Temple's bound by hand for the lowest Pᵉ level of charges −1, −1, +2 with masses 8, 1, ∞

Particles 1, 2 and 3 have charges −1, −1, +2 and masses 8, 1, ∞, and move in continuous space. With ħ = 1,
H = p₁²/16 + p₂²/2 − 2/r₁ − 2/r₂ + 1/r₁₂,
where r₁ and r₂ are measured from particle 3.
The Pᵉ sector has L = 1 and even parity. It has no s orbitals, so its continuum starts at E∞ = −4, the 2p energy of the pair (1, 3). Enclose its lowest level E₁ with a single exponential, relative to the binding energy B = E∞ − E₁.

Bounds are rounded outwards (lower ones down, upper ones up). Gaps and the final percentages come from the printed numbers.

The next level. Removing the positive term 1/r₁₂ lowers the first levels to −4.5 (2p2p), −38/9 (2p3p), −4.125 (2p4p) and −4.08 (2p5p). On 2p2p, 2p3p and 2p4p, r₁₂ has the matrix D ≈ [2.5232, −0.87909, −0.36698; −0.87909, 6.2603, −1.8775; −0.36698, −1.8775, 11.506], and by Cauchy–Schwarz 1/r₁₂ is at least the operator that is D⁻¹ on them and 0 elsewhere (Bazley's projection). Adding D⁻¹ to their energies gives [−4.07688, 0.06673, 0.02438; 0.06673, −4.04374, 0.03125; 0.02438, 0.03125, −4.03221], with eigenvalues −4.12907, −4.05643 and −3.96734. 2p5p and the higher states stay put, so, rounding down, E₂ ≥ −4.08. With no level in between, (H − E₁)(H + 4.08) ≥ 0, which is Temple's E₁ ≥ ⟨H⟩ − σ²/(−4.08 − ⟨H⟩) for a state with ⟨H⟩ < −4.08 and variance σ².

An uncorrelated function. Take φ = A exp(−8r₁ − 0.45r₂), with wⱼ = xⱼ + iyⱼ, A = w₁z₂ − z₁w₂ and θᵢ the angle at particle i:
Hφ/φ = −4.10125 − 1.1/r₂ + 1/r₁₂.
Here ⟨1/r₂⟩ = 0.225 and ⟨1/r₁₂⟩ ≈ 0.2242993, so ⟨H⟩ ≈ −4.101250 − 0.247500 + 0.224299 = −4.124451, which rounds up to −4.12445. Also ⟨1/r₁₂²⟩ ≈ 0.06688964, ⟨1/r₂²⟩ = 0.0675 and ⟨1/(r₂r₁₂)⟩ ≈ 0.06695333. The covariances of 1/r₂ and 1/r₁₂ are
[0.016875, 0.016486; 0.016486, 0.016579].
Weighted by the coefficients in Hφ/φ, the diagonal gives 0.020419 + 0.016579 and the cross terms −0.036269, so σ² ≈ 7.29e-4. Subtracting 7.29e-4/0.04445 gives −4.14086 ≤ E₁ ≤ −4.12445.

A correlated function. Take φ = A exp(−8r₁ − 0.55r₂ + 0.05r₁₂):
Hφ/φ ≈ −4.1526563 − 0.9/r₂ + 0.8875/r₁₂ + 0.05 cos θ₁ + 0.0275 cos θ₂.
Here ⟨1/r₂⟩ ≈ 0.25010, ⟨1/r₁₂⟩ ≈ 0.24895, ⟨cos θ₁⟩ ≈ 0.068486 and ⟨cos θ₂⟩ ≈ 0.99617, so ⟨H⟩ ≈ −4.1526563 − 0.2250900 + 0.2209431 + 0.0034243 + 0.0273947 = −4.1259842, which rounds up to −4.125984. The covariances of 1/r₂, 1/r₁₂, cos θ₁ and cos θ₂ are
[0.020878, 0.020253, 0.0050633, −8.7337e-4; 0.020253, 0.020345, −5.8690e-5, −8.5368e-4; 0.0050633, −5.8690e-5, 0.19924, −2.1342e-4; −8.7337e-4, −8.5368e-4, −2.1342e-4, 1.0217e-4].
Weighted by the coefficients in Hφ/φ, the diagonal gives 0.0169112 + 0.0160249 + 0.0004981 + 0.00000008 and the cross terms −0.0328141, so σ² ≈ 6.202e-4. Subtracting 6.202e-4/0.045984 gives −4.13948 ≤ E₁ ≤ −4.125984.

For scale, a separate calculation with 111 Hylleraas terms gives −4.12612238 ≤ E₁ ≤ −4.12612209, whose upper end gives B ≈ 0.126. These are several choices of exp(−αr₁ − βr₂ + γr₁₂), some tuned on a coarse grid:
choice | α, β, γ | E₁ ≤ | σ² | E₁ ≥ | gap/B
hydrogenic | 8, 1, 0 | −4.00732 | 0.0772 | none, as ⟨H⟩ > −4.08 | –
tuned for ⟨H⟩ at γ = 0 | 8, 0.5, 0 | −4.12595 | 7.15e-4 | −4.14152 | 0.12
tuned for Temple at γ = 0 | 8, 0.45, 0 | −4.12445 | 7.29e-4 | −4.14086 | 0.13
tuned for ⟨H⟩ | 8, 0.55, 0.05 | −4.125984 | 6.202e-4 | −4.13948 | 0.11
tuned for Temple | 8, 0.55, 0.05 | −4.125984 | 6.202e-4 | −4.13948 | 0.11
exact cusps | 8, 1, 4/9 | −4.11348 | 0.03875 | −5.28 | 9.3

One more term, ψ = (1 + t f) A exp(−8r₁ − 0.55r₂ + 0.05r₁₂), with t chosen for the lower bound:
f | t | E₁ ≤ | σ² | E₁ ≥ | gap/B
r₁₂ | −0.013 | −4.12600 | 5.565e-4 | −4.13810 | 0.096
r₁₂² | −0.002 | −4.12587 | 4.78e-4 | −4.13630 | 0.083
r₁r₂ cos θ₃ | 0.0058 | −4.12603 | 4.07e-4 | −4.13488 | 0.070
(r₁₂ − r₂) | −0.021 | −4.12601 | 5.24e-4 | −4.13740 | 0.090
The table leaves out f = (r₁ − r₂)², r₁r₂, r₁, r₂ and r₂², each of which removes under 3% of the lower bound's error. For f = r₁r₂ cos θ₃, in Lehmann's form, E₁ ≥ −4.08 + ‖(H + 4.08)ψ‖²/⟨ψ|H + 4.08|ψ⟩ ≈ −4.08 − (0.00273474 − 0.0716281t + 6.14256t²)/(0.0459843 + 0.0197420t − 1.90175t²), which at t = 0.0058 is at least −4.13488.

Measured from −4.12612209, that function's upper bound is 0.073% of B higher and its lower bound 7.0% lower, against 300% without repulsion. Bazley's small matrix itself gives E₁ ≥ −4.1291, which is 2.4% lower, and so beats every Temple bound from these one- and two-term functions.